Weighted cluster bounds for the Hubbard model on the stacked kagome lattice at n = 3/2

Spin-½ electrons move on an infinite three-dimensional lattice with sites A, B and C in each cell. Each cell's bonds, with the far end's cell offset in brackets, are of two types:
  α: A–B, A–C, B–C, B–A(1,0,0), C–A(0,1,0), B–C(1,−1,0), with t = 1
  β (between layers): A–A(0,0,1), B–B(0,0,1), C–C(0,0,1), with t = 0.25
Each site has six bonds.

  H = −Σ_bonds t T_ij + Σ_sites U d_i,

with T_ij = Σ_σ (c†_iσ c_jσ + h.c.), n_i = n_i↑ + n_i↓ and d_i = n_i↑ n_i↓. Here U = 1. There are n = 3/2 electrons per site, or 9/2 per cell, and e is the ground-state energy per site. How well do clusters of 2 to 8 sites, and stars, bound e from below?

Bounds are rounded outwards (lower ones down, upper ones up), and levels are rounded down unless marked “about”. Unless stated otherwise, gaps and percentages come from the printed numbers.

Single bonds. Sharing each site's terms equally among its bonds writes H − μ Σ n_i, with μ = 6.5, as a sum of two-site operators h.
  α, 6 per cell: h = −T_12 + (1/6)(d_1 + d_2) − (13/12)(n_1 + n_2). Its covalent and even ionic singlets form [[−13/6, −2], [−2, −2]]. With N = 0 to 4 electrons the lowest levels are 0, −25/12, −25/12 − (1/12)√577 ≥ −4.0851, −49/12 and −4.
  β, 3 per cell: h = −0.25 T_12 + (1/6)(d_1 + d_2) − (13/12)(n_1 + n_2). Its covalent and even ionic singlets form [[−13/6, −0.5], [−0.5, −2]]. The levels are 0, −4/3, −25/12 − (1/12)√37 ≥ −2.5903, −10/3 and −4.
A cell has ⟨Σ n_i⟩ = 4.5, so e ≥ [6 × (−4.0851) + 3 × (−4) + 6.5 × 4.5]/3 = −2.4202.

Stars. Give each site its own terms, with μ = 2, and half of each of its bonds. Its neighbours then enter through a single orbital 2, with hopping ½√(Σt²).
  Σt² = 4 × 1² + 2 × 0.25², so h = −√1.03125 T_12 + d_1 − 2 n_1, with lowest levels 0, −1 − 0.125√130 ≥ −2.4253, −4.2039, −2.5 − 0.125√82 ≥ −3.6320 and −3 for N = 0 to 4.
So e ≥ [3 × (−4.2039) + 2 × 4.5]/3 = −1.2039.

Upper bounds come from trial states. Uncorrelated sites, filled at random so as to minimize just the on-site terms, have energy 0.5. A Hartree–Fock state with no appreciable local spins and about equal densities on all sites gives e ≤ −0.5303. Separate rods holding 16/27 of the bonds, in matrix-product states of bond dimension 50, give e ≤ −0.4295. A gap is the distance from a lower bound to −0.5303, relative to the energy 0.5 + 0.5303 = 1.0303 gained over the uncorrelated sites.

Anderson's clusters. Averaging a ground state over the lattice's symmetries keeps its energy and gives equivalent terms equal means. All sites are equivalent. So if a cluster operator h has the same total coefficient, for each type of term, as one cell of H − μ Σ n_i, then 3e − 4.5μ = ⟨h⟩, which is at least the lowest level λ of h over all sectors of particle number and Sᶻ. Each bound has its own best μ, and a cluster's means refer to a mixture of the lowest states of h with the right density. The table gives the lower bound on e when each total is shared equally, and when the shares are optimized. Sites are named by position, so B100 is site B of cell (1,0,0).
row | sites | shape | bonds | largest sector | equal weights | optimized | gap | seconds
(a) | A000 B000 A001 | path | 1α 1β | 9 | −2.4431 | −1.7014 | 114% | <0.1
(b) | A000 B000 C000 A001 | triangle, one dangling site | 3α 1β | 36 | −0.8917 | −0.7184 | 18% | <0.1
(c) | A000 B000 C000 A001 B001 | triangle, 4-ring | 4α 2β | 100 | −0.9526 | −0.7129 | 18% | 0.1
(d) | A010 B010 C010 B011 C100 | triangle, two dangling sites | 4α 1β | 100 | −1.2443 | −0.7184 | 18% | 0.2
(e) | A000 B000 C000 A001 B001 C001 | two triangles, three 4-rings | 6α 3β | 400 | −0.7034 | −0.7034 | 17% | 0.1
(f) | A010 B010 C010 B011 C100 A110 | two triangles, one dangling site | 6α 1β | 400 | −0.9393 | −0.7052 | 17% | 0.3
(g) | A000 B000 C000 A001 B001 C001 A010 | two triangles, three 4-rings, one dangling site | 7α 3β | 1225 | −0.8983 | −0.7034 | 17% | 2
(h) | B010 A011 B011 C011 B012 C101 A111 | two triangles, two dangling sites | 6α 2β | 1225 | −1.0423 | −0.7011 | 17% | 1
(i) | A010 B010 C010 A011 B011 C011 C100 A110 | three triangles, three 4-rings | 9α 3β | 4900 | −0.8018 | −0.7001 | 16% | 4
(j) | A010 B010 A011 B011 C011 B012 C101 A111 | two triangles, 4-ring, one dangling site | 7α 3β | 4900 | −1.0088 | −0.6935 | 16% | 10
With equal weights (c), (d), (f), (g), (h), (i) and (j) each lose to some smaller cluster. Optimized, (h) with 7 sites beats every equal-weight row. At equal size, optimized (h) beats (g) and (j) beats (i) despite having fewer bonds.

Number the sites as listed, from 1. Row (a) has bonds α 12, β 13. Its optimized weights, at μ = 5.2, round to
  h = −6 T_12 − 0.75 T_13 + 1.61 d_1 + 0.89 d_2 + 0.5 d_3 − 7.93 n_1 − 6.6 n_2 − 1.07 n_3.
With 0, 1, 2, … electrons the lowest levels are about 0.00, −13.33, −26.01, −27.39, −28.502, −28.506, −28.20. The proved minimum gives e ≥ [−28.5061 + 5.2 × 4.5]/3 ≥ −1.7021. A separate certificate, not shown, has less rounded coefficients, and its own minimum over all particle numbers gives −1.7014.

Row (c) has bonds α 12 13 23 45, β 14 25. Its optimized weights, at μ = 3.19, round to
  h = −2.02 T_12 − 3.95(T_13 + T_23)/2 − 0.03 T_45 − 0.75(T_14 + T_25)/2 + 2.04(d_1 + d_2)/2 − 0.02 d_3 + 0.98(d_4 + d_5)/2 − 6.27(n_1 + n_2)/2 − 1.88 n_3 − 1.42(n_4 + n_5)/2.
The levels are about 0.00, −6.77, −13.28, −14.37, −15.31, −15.99, −16.499, −16.496, −16.492, −16.38, −16.14. The proved minimum gives e ≥ [−16.4988 + 3.19 × 4.5]/3 = −0.7146. A separate certificate with less rounded coefficients gives −0.7129.

Row (f) has bonds α 12 13 23 25 26 56, β 24. Its optimized weights, at μ = 3.22, round to
  h = −4.07(T_12 + T_23 + T_25 + T_26)/4 − 1.93(T_13 + T_56)/2 − 0.75 T_24 + 2.25 d_2 + 0.75 d_4 − 3.85(n_1 + n_3 + n_5 + n_6)/4 − 4.53 n_2 − 1.28 n_4.
The levels are about 0.00, −5.74, −10.41, −12.34, −14.27, −15.63, −16.610, −16.614, −16.611, −16.609, −16.606, −16.604, −16.32. The proved minimum gives e ≥ [−16.6139 + 3.22 × 4.5]/3 ≥ −0.7080. A separate certificate with less rounded coefficients gives −0.7052.

Row (i) has bonds α 12 13 23 27 28 45 46 56 78, β 14 25 36. In its certificate, at μ = 3.24, h is the sum over rows of the coefficient times the average of the operators.
operators | equal share | mean at equal shares (uncertified) | optimized coefficient, rounded
T_ij on α bonds, total −6:
  T_12, T_23 | 2/9 | 0.77 | −1.71
  T_13 | 1/9 | 0.66 | −0.85
  T_27, T_28 | 2/9 | 0.74 | −1.13
  T_45, T_56 | 2/9 | 0.30 | −1.18
  T_46 | 1/9 | 0.88 | −0.58
  T_78 | 1/9 | −0.29 | −0.55
T_ij on β bonds, total −0.75:
  T_14, T_36 | 2/3 | 1.19 | −0.24
  T_25 | 1/3 | 1.07 | −0.51
d_i, total 3:
  d_1, d_3 | 1/4 | 0.44 | 0.57
  d_2 | 1/8 | 0.26 | 1.25
  d_4, d_6 | 1/4 | 0.48 | 0.49
  d_5 | 1/8 | 0.70 | 0.69
  d_7, d_8 | 1/4 | 0.86 | 0
n_i, total −9.72:
  n_1, n_3 | 1/4 | 1.36 | −2.34
  n_2 | 1/8 | 1.05 | −2.9
  n_4, n_6 | 1/4 | 1.42 | −1.76
  n_5 | 1/8 | 1.69 | −1.63
  n_7, n_8 | 1/4 | 1.86 | −1.09
The levels are about 0.00, −4.00, −7.56, −9.85, −11.98, −13.43, −14.85, −15.52, −16.12, −16.43, −16.687, −16.689, −16.685, −16.680, −16.675, −16.60, −16.44. The proved minimum gives e ≥ [−16.6886 + 3.24 × 4.5]/3 ≥ −0.7029. A separate certificate with less rounded coefficients gives −0.7001. Equal weights let ⟨T_46⟩ exceed ⟨T_78⟩ by 1.17, and the optimum brings both to about 0.50.

Reweighting (i) gains 0.1017, or 37% of its gap at equal weights. By the unrounded bounds of separate runs, reweighting only n_i gives 92% of that gain, only d_i gives 83% and only T_ij gives 75%. Reweighting all but n_i gives 91%, all but d_i gives 92% and all but T_ij gives 99%.

The gap 0.1698 of (i) splits among the terms of H by the difference of their uncertified means:
term | coefficient per site | mean in the bound | in the best trial state | part of the gap
T_ij on α bonds | −2 | 0.4987 | 0.4909 | 0.016
T_ij on β bonds | −0.25 | 0.9743 | 0.4444 | 0.132
d_i | 1 | 0.5410 | 0.5625 | 0.022

Result: −0.6935 ≤ e ≤ −0.5303, a gap of 16%. The lower bound comes from row (j), by a separate certificate that is not shown.